Bounds from concavity in the Kondo lattice model on a two-dimensional net with four-rings, 8-rings and three sites per cell at n = 2/3

Spin-½ electrons move on an infinite two-dimensional lattice with sites A, B and C in each cell. Each site i also has a localized spin ½, labelled i′. Each cell's bonds, with the far end's cell offset in brackets, are of three types:
  α: A–B
  β: B–C, A–C(0,1)
  γ: A–B(1,1), B–A(1,1)
Coordination numbers are 4 for A and B, and 2 for C.

  H = −Σ_bonds t T_ij + Σ_sites J_K S_i·S_i′,

with T_ij = Σ_σ (c†_iσ c_jσ + h.c.), n_i = n_i↑ + n_i↓ and S_i the spin at i. Here t = 1 and J_K = −4. There are n = 2/3 electrons per site, or 2 per cell, and e is the ground-state energy per site. What do energy bounds at other values of J_K prove about w = ⟨∂H/∂J_K⟩ per site, in any ground state at J_K = −4?

Bounds on e and w are rounded outwards (lower ones down, upper ones up). Gaps come from the printed numbers.

Here w = (2/3)⟨S_i·S_i′ on A and B⟩ + (1/3)⟨S_i·S_i′ on C⟩, averaged over equivalent terms. The ground state at J_K = −4 is a trial state at any other J_K, so e(J_K) ≤ e(−4) + (J_K + 4)w. A lower bound at a larger J_K therefore limits w from below, and one at a smaller J_K from above.

Lower bounds come from Anderson's argument. In a symmetry-averaged state equivalent terms have equal means, so one cell of H − μ Σ n_i has the same mean as any cluster operator h with the same total coefficient for each type of term. That mean is at least the lowest level of h over all particle numbers, or the sum of these if several clusters share h. The equivalent sites are A ~ B. The coefficients are optimized on the sites A00 B00 C00 (I) and A00 B00 A11 (II), and then on A00 A11 B11 C11 A22, there with T_ij and S_i·S_j allowed on further pairs, in 5 s a point. Sites are named by position, so B10 is site B of cell (1,0). Upper bounds are from mean-field states or strips in matrix-product states of bond dimension up to 64. The gap between the two is given relative to the energy that the upper bound gains over uncorrelated sites, filled at random so as to minimize just the on-site terms.

At J_K = −4, with sites numbered from 1 as listed, the coefficients on three sites, at μ = −2.07, round to
  h on I = −0.31 T_12 − 2 T_23 − 1.99 S_2·S_2′ − 4 S_3·S_3′ + 0.01 n_1 + 1.44 n_2 + 2.07 n_3.
  h on II = −0.69 T_12 − 2 T_23 − 0.07 S_1·S_1′ − 3.8 S_2·S_2′ − 2.14 S_3·S_3′ − 0.13 n_1 + 1.72 n_2 + 1.1 n_3.
With 0, 1, 2, … electrons the lowest levels are about 0.00, −1.04, −1.237, −1.16, −1.00, 2.45, 7.04 on I; 0.00, −1.51, −2.158, −2.164, −2.08, 1.09, 5.38 on II. The proved minima give e ≥ [−1.2366 − 2.1638 − 2.07 × 2]/3 ≥ −2.514. A separate certificate, not shown, has less rounded coefficients, and its own minima over all particle numbers give −2.512.

At J_K = −8, the coefficients on three sites, at μ = −2.32, round to
  h on I = −0.41 T_12 − 2 T_23 − 5.12 S_2·S_2′ − 8 S_3·S_3′ − 0.01 n_1 + 1.44 n_2 + 2.32 n_3.
  h on II = −0.59 T_12 − 2 T_23 − 0.04 S_1·S_1′ − 6.62 S_2·S_2′ − 4.22 S_3·S_3′ − 0.09 n_1 + 1.96 n_2 + 1.34 n_3.
The levels are about 0.00, −1.81, −2.044, −1.997, −1.89, 1.82, 7.50 on I; 0.00, −1.81, −2.238, −2.241, −2.16, 1.28, 6.42 on II. The proved minima give e ≥ [−2.0440 − 2.2412 − 2.32 × 2]/3 ≥ −2.976. A separate certificate with less rounded coefficients gives −2.974.

The table's other lower bounds, including all those on 5 sites, come from separate certificates that are not shown. Unless stated otherwise, what follows uses the better lower bound in each row.
J_K | lower bound, 3 sites | lower bound, 5 sites | upper bound | uncorrelated sites | gap
−16 | −4.091 | −3.662 | – | – | –
−12 | −3.512 | −3.047 | – | – | –
−8 | −2.974 | −2.468 | −2.106 | −1.333 | 47%
−6 | −2.731 | −2.205 | – | – | –
−4 | −2.512 | −1.969 | −1.624 | −0.667 | 36%
−3 | −2.416 | −1.866 | – | – | –
−2 | −2.331 | −1.778 | −1.462 | −0.333 | 28%
−1 | −2.262 | −1.712 | – | – | –
0 | −2.223 | −1.684 | – | – | –

The chords from J_K = −4 are:
  to −16: w ≤ (−1.624 + 3.662)/12 ≤ 0.170
  to −12: w ≤ (−1.624 + 3.047)/8 ≤ 0.178
  to −8: w ≤ (−1.624 + 2.468)/4 ≤ 0.211
  to −6: w ≤ (−1.624 + 2.205)/2 ≤ 0.291
  to −3: w ≥ (−1.866 + 1.624) ≥ −0.242
  to −2: w ≥ (−1.778 + 1.624)/2 ≥ −0.077
  to −1: w ≥ (−1.712 + 1.624)/3 ≥ −0.030
  to 0: w ≥ (−1.684 + 1.624)/4 ≥ −0.015
So −0.015 ≤ w ≤ 0.170, from J_K = 0 and −16. The trial state has 0.096 (uncertified). With three sites the range is −0.150 to 0.206. The short chord to −3 is not the best, and over so small a step the gap 0.345 amounts to 0.35 in w.

At J_K = −8 the best chords go to −1 and −16: w ≥ (−1.712 + 2.106)/7 ≥ 0.056 and w ≤ (−2.106 + 3.662)/8 ≤ 0.195, against 0.140 in the trial state.
At J_K = −2 the best chords go to 0 and −16: w ≥ (−1.684 + 1.462)/2 ≥ −0.111 and w ≤ (−1.462 + 3.662)/14 ≤ 0.158, against 0.062 in the trial state.
These two ranges overlap, so they do not prove that w changes at all. Concavity also fills in the table: e(−3.5) is at least the average of −1.969 and −1.866, so at least −1.918, and at most −1.624 + 0.5 × (0.170) ≤ −1.539.